The magnetization curve of the spin-(3/2, ½) Heisenberg two-leg ladder

Each cell n ∈ ℤ has spins aₙ and bₙ of lengths 3/2 and ½ (ħ = 1), and

H = H₀ − h Sᶻ_total, with H₀ = Σₙ [aₙ·aₙ₊₁ + bₙ·bₙ₊₁ + 0.25 aₙ·bₙ].

Bound M, the ground state's Sᶻ per cell, for h ≥ 0.

Bounds on energies, M and h are rounded outwards (lower ones down, upper ones up). Widths come from the printed bounds.

Let e(h) be the ground-state energy per cell. At h = 4, the translates of

K = 0.5 a₁·a₂ + 0.5 a₂·a₃ + b₁·b₂ + 0.25 a₂·b₂ − 0.9 aᶻ₁ − 2.2 aᶻ₂ − 0.9 aᶻ₃ − 0.6 bᶻ₁ − 3.4 bᶻ₂

add up to H. The lowest sectors of K begin at −6.138 for total Sᶻ = 3/2 (38 states), −6.284 for 5/2 (25), −6.291 for 7/2 (13) and −6.038 for 9/2 (5). So e(4) ≥ −6.291.

Below, L ≤ e comes in the same way from clusters of up to eight spins, with optimized weights. These are separate certificates, which are not printed, and L(4) = −6.189 improves on the bound from K. A matrix-product state with ⟨H₀⟩ ≤ ε and magnetization m (both rounded safely) gives e ≤ U = ε − hm, rounded up. Reversing all spins shows that M ≥ 0 for h > 0. A ground state at h is a trial state at h′, so (h′ − h)M ≤ U(h) − L(h′), and the best h′ on each side gives the last column. A cluster certificate proves M = 2 for h > 6.138.

h | ε | m | U | L | proved M
0 | −3.3706 | 0 | −3.3706 | −3.565 | within ±0.30
0.5 | −3.336 | 0.129 | −3.4005 | −3.574 | 0 to 0.45
1 | −3.212 | 0.2932 | −3.5052 | −3.664 | 0 to 0.61
1.5 | −2.9785 | 0.4792 | −3.6973 | −3.843 | 0.12 to 0.81
2 | −2.6049 | 0.692 | −3.9889 | −4.114 | 0.32 to 1.02
2.5 | −2.1158 | 0.91 | −4.3908 | −4.504 | 0.55 to 1.18
3 | −1.6639 | 1.0751 | −4.8892 | −4.999 | 0.77 to 1.30
3.5 | −1.2163 | 1.213 | −5.4618 | −5.564 | 0.95 to 1.43
4 | −0.7231 | 1.3445 | −6.1011 | −6.189 | 1.10 to 1.54
4.5 | −0.1661 | 1.4756 | −6.8063 | −6.89 | 1.24 to 1.67
5 | 0.4636 | 1.6081 | −7.5769 | −7.64 | 1.38 to 1.78
5.5 | 1.1708 | 1.7428 | −8.4146 | −8.472 | 1.54 to 1.87
6 | 2.0609 | 1.8971 | −9.3217 | −9.347 | 1.69 to 1.99
6.5 | 2.6875 | 2 | −10.3125 | −10.3125 | 2

The trial magnetization rises at every step of this grid until it saturates.

At h = 3, the rows 2 and 4 give (−4.114 + 4.8892)/1 ≤ M ≤ (−4.8892 + 6.189)/1. That interval depends on the cluster (a run of sites in the order a₁, b₁, a₂, …) as follows.

best of up to three clusters of each length, by the sum of both L | L(2) | L(4) | M(3) | width, as a part of saturation | time
a₁…b₂ | −4.646 | −6.458 | 0.24 to 1.57 | 67% | 0.06 s
a₁…a₃ | −4.239 | −6.291 | 0.65 to 1.41 | 38% | 0.2 s
a₁…b₃ | −4.218 | −6.289 | 0.67 to 1.40 | 37% | 0.4 s
a₁…a₄ | −4.127 | −6.189 | 0.76 to 1.30 | 27% | 2 s
first table (up to 8 spins) | −4.114 | −6.189 | 0.77 to 1.30 | 27% | 2 s

The rounded table can't prove an exactly flat plateau, but it limits how wide one can be. A state of magnetization M has ⟨H₀⟩ ≥ L + hM for every row of the first table. To be a ground state it must lie at or below every trial energy, which is possible only between the fields listed here for chosen values of M.

M | ⟨H₀⟩ ≥ | lowest h | highest h
0 | −3.565 | 0 | (−3.212 + 3.565)/0.2932 ≤ 1.21
1 | −1.999 | (−1.999 + 2.6049)/(1 − 0.692) ≥ 1.96 | (−1.2163 + 1.999)/(1.213 − 1) ≤ 3.68